A lower bound worked in full for SnS₂ with S1–Sn–S2 at 105°, (4e, 3o)

The model geometry is linear, with these bond lengths in Å: each Sn–S 2.20. From there the angle S1–Sn–S2 is set to 105°. H is the Coulomb Hamiltonian of 4 electrons in the 3 natural orbitals of a ¹A₁ CASSCF/def2-SVP (core potential on Sn) solution, with 25 inner orbitals (11 a₁, 2 a₂, 3 b₁, 9 b₂) kept full.

Orbitals (C2v labels; main atomic weights):
1 (b₁): π(Sn–S); S 3p 74%, Sn 5p 25%
2 (a₂): nonbonding π; S 3p 99%
3 (b₁): π*(Sn–S); Sn 5p 67%, S 3p 25%

With E_pq = Σ_σ a†_pσ a_qσ, and leaving out the constant energy of the nuclei and inner orbitals, H = Σ h_pq E_pq + ½ Σ (pq|rs)(E_pq E_rs − δ_qr E_ps). The integrals below, rounded to whole millihartrees (mEh), define this finite model, whose lower bounds say nothing about the continuum. Those not related to them by permutation symmetry are zero.
h₁₁ = −1131, h₂₂ = −1107, h₃₃ = −837, h₁₃ = 46
(11|11) = 280, (22|22) = 306, (33|33) = 282, (11|22) = 287, (11|33) = 266, (22|33) = 260
(12|12) = 126, (13|13) = 50, (23|23) = 52
(11|13) = −21, (12|23) = −73, (13|22) = −45, (13|33) = 5

Enclose its lowest singlet energy E by a trial state and a certificate short enough to check.

Energy bounds are rounded outwards (lower ones down, upper ones up), and floors on eigenvalues are rounded down. Gaps come from the printed energies.

The determinant Φ with occupations |220⟩ has E₀ = 2h₁₁ + 2h₂₂ + (11|11) + (22|22) + 4(11|22) − 2(12|12) = −2994. These orthogonal functions have its spin:
E₃₂²Φ/2, with coupling to Φ (23|23) = 52, lies −2h₂₂ + 2h₃₃ − (22|22) + (33|33) − 4(11|22) + 4(11|33) + 2(12|12) − 2(13|13) = 584 above it
E₃₁²Φ/2, with coupling to Φ (13|13) = 50, lies −2h₁₁ + 2h₃₃ − (11|11) + (33|33) − 4(11|22) + 4(22|33) + 2(12|12) − 2(23|23) = 630 above it
On Φ and these, H − E₀ has the lower triangle [0; 52, 584; 50, 126, 630]. The coefficients 1, −0.07, −0.06 give E ≤ −2994 − 7.092/1.0085 ≤ −3001.03. Full CI, which is numerically exact, gives E ≤ −3001.057, so the correlation energy E₀ − E is 7.057 mEh.

On 4 electrons, H is a sum over pairs of K = (h + h′)/3 + v, where h and h′ act on the pair's two electrons and v is their repulsion. A singlet has on average 3 singlet and 3 triplet pairs. Each costs at least K's lowest eigenvalue for its spin (the D condition). The normalized pair 11 has 2×(−1131)/3 + 280 = −474.0, and 12 has (−1131 − 1107)/3 + 287 ± 126. Here are K's blocks, as rounded lower triangles, each with a floor on its eigenvalues that was proved by exact elimination.
Singlet 11, 13, 22, 33: [−474.0; −8.0, −340.0; 126.0, −103.2, −432.0; 50.0, 28.8, 52.0, −276.0] ≥ −597.0
Singlet 12, 23: [−333.0; −102.7, −336.0] ≥ −437.3
Triplet 12, 23: [−585.0; −43.3, −440.0] ≥ −597.0
Triplet 13: −440.0
So E ≥ −3×597.0 − 3×597.0 = −3582.0, a gap of 8232% of the correlation energy.

Holes give the Q condition. The full shell has the Fock elements F₁₁ = −1131 + 280 + 2×287 − 126 + 2×266 − 50 = 79, F₂₂ = −1107 + 306 + 2×287 − 126 + 2×260 − 52 = 115, F₃₃ = −837 + 282 + 2×266 − 50 + 2×260 − 52 = 395 and F₁₃ = 13, and the energy tr(h + F) = −2486. Its 2 holes have −F for h and the same repulsion, and form one singlet pair.
Singlet 11, 13, 22, 33: [122.00; −48.08, −158.00; 126.00, −103.24, 76.00; 50.00, −11.31, 52.00, −508.00] ≥ −515.06
Singlet 12, 23: [219.00; −131.00, −198.00] ≥ −235.74
So E ≥ −2486 − 515.06 = −3001.06, which is exact but for rounding, since any state of one pair is allowed.